Is there a gap in a four-state chain with the moves 03 ↔ 11, 10 ↔ 23 and 12 ↔ 21?

Each site of an infinite chain has the states |0⟩, |1⟩, |2⟩, |3⟩, and H = Σhᵢ, where hᵢ acts on 2 consecutive sites as P₁ + P₂ + P₃ + P₄, with orthogonal projectors on
P₁: |03⟩ + |11⟩
P₂: 3|10⟩ − 2|23⟩
P₃: |12⟩ − |21⟩
P₄: the span of |22⟩, |31⟩, |32⟩
Bound Δ, the infimum of the positive spectrum over all finite defects and domain walls between zero-energy states.

All bounds are rounded outwards (lower ones down, upper ones up). The percentage width comes from the printed bounds.

The moves conserve the count N(1) − N(2) + 2N(3). Up to period 3, the repeating patterns on which no term acts are 0, 3, 02, 002 and 013.

Upper bounds. H maps a finite defect in such patterns only to other shapes and positions of it, and any positive level among these is at least Δ. A search of hundreds of defects for low levels gave these examples:
- …333 0 333… and …333 11 333… form a closed class, which stays in place. On it 2H = [[1,1], [1,3]]. Here the lowest level is (2 − √2)/2 ≤ 0.2929.
- …000 12 000…, …000 21 000… and …000 223 000… form a closed class, which stays in place. On it 26H = [[13,−13,0], [−13,31,−12], [0,−12,34]]. Here the lowest level is (26 − √442)/26 ≤ 0.1914.
- …000 2 333…, …000 10 333…, …000 111 333… and …000 31 333… form a closed class, which stays in place. On it 26H = [[8,−12,0,0], [−12,31,13,0], [0,13,26,13], [0,0,13,39]]. Here the lowest level is at most 0.0487461, a root of 52x⁴ − 208x³ + 255x² − 94x + 4.

On 3 sites, h₁+h₂ splits the strings on which it acts into connected classes. Those with the lowest nonzero levels are:
003 011 (and 4 more with this spectrum): [[1,1], [1,1]]/2, eigenvalues 0, 1
030 110 123 213: [[13,13,0,0], [13,31,−12,0], [0,−12,21,−13], [0,0,−13,13]]/26, characteristic polynomial x(x − 1)(2x² − 4x + 1), eigenvalues 0, (2 − √2)/2, 1, (2 + √2)/2
031 103 111 233: [[39,0,13,0], [0,31,13,−12], [13,13,26,0], [0,−12,0,8]]/26, characteristic polynomial 52x⁴ − 208x³ + 255x² − 94x + 4, eigenvalues 0.0487, 0.563, 1.44, 1.95
032 112 121 203 211: [[3,1,0,0,0], [1,2,−1,0,0], [0,−1,2,0,−1], [0,0,0,1,1], [0,0,−1,1,2]]/2, characteristic polynomial (x − 1)(16x⁴ − 64x³ + 76x² − 24x + 1), eigenvalues 0.0489, 0.412, 1, 1.59, …
101 231 (and 1 more with this spectrum): [[9,−6], [−6,17]]/13, characteristic polynomial 13x² − 26x + 9, eigenvalues (13 − 2√13)/13, (13 + 2√13)/13
120 210 223: [[13,−13,0], [−13,31,−12], [0,−12,34]]/26, characteristic polynomial (x − 1)(26x² − 52x + 9), eigenvalues (26 − √442)/26, 1, (26 + √442)/26
122 212 221: [[3,−1,0], [−1,2,−1], [0,−1,3]]/2, eigenvalues 1/2, 3/2, 2
303 311: [[1,1], [1,3]]/2, characteristic polynomial 2x² − 4x + 1, eigenvalues (2 − √2)/2, (2 + √2)/2

Lower bounds. Let εₘ be the least nonzero level of m consecutive terms with open ends. Terms more than 1 apart commute, so their products are ≥ 0, and ‖h‖ ≤ 1. Squaring the block and adding its translates, as Knabe did, then gives Δ ≥ (mεₘ − 1)/(m − 1), which no length below makes positive. More flexibly, a semidefinite program makes Σᵢⱼhᵢhⱼ/(m − |i − j|) − γΣhᵢ/m + Y⊗1 − 1⊗Y ≥ 0 on the block, where Y acts on the excited states of m − 1 terms, within each class of strings that they connect. Over all translates Y cancels and only distant products are missing, so H² ≥ γH and Δ ≥ γ.
m | largest matrix | εₘ ≥ | in the class of | unknowns in Y | γ | seconds
2 | 5 | 0.0487 | 031 | 6 | fails (≈ −0.74) | 0.04
3 | 12 | 0.0487 | 0031 | 73 | 0.00860 | 0.3
4 | 28 | 0.0487 | 00031 | 532 | 0.0487460 | 1
5 | 66 | 0.0487 | 000031 | – | not run | 0.7

What mattered at m = 4. Each version of that inequality is limited by a worst block state (uncertified), whose products at distance 0, 1, … add up to about the best γ, in units of its energy. With Y = 0 it has 17, 25, 33, 25% of its energy on successive terms (averaged over degenerate states), whereas Y forces equal shares.
version | % of its energy in the leading parts of h | products by distance | γ
Y = 0 | P₁: 67, P₄: 22, P₂: 11 | 1.000, −1.268, ≈0, ≈0 | none
no products beyond distance 1 | P₁: 48, P₂: 34, P₄: 14, P₃: 4 | 1.000, −1.129 | none
full | P₁: 67, P₄: 22, P₂: 11 | 1.0000, −0.9513, ≈0, ≈0 | 0.0487460

So 0.0487460 ≤ Δ ≤ 0.0487461, a width of under 0.001% of the upper bound.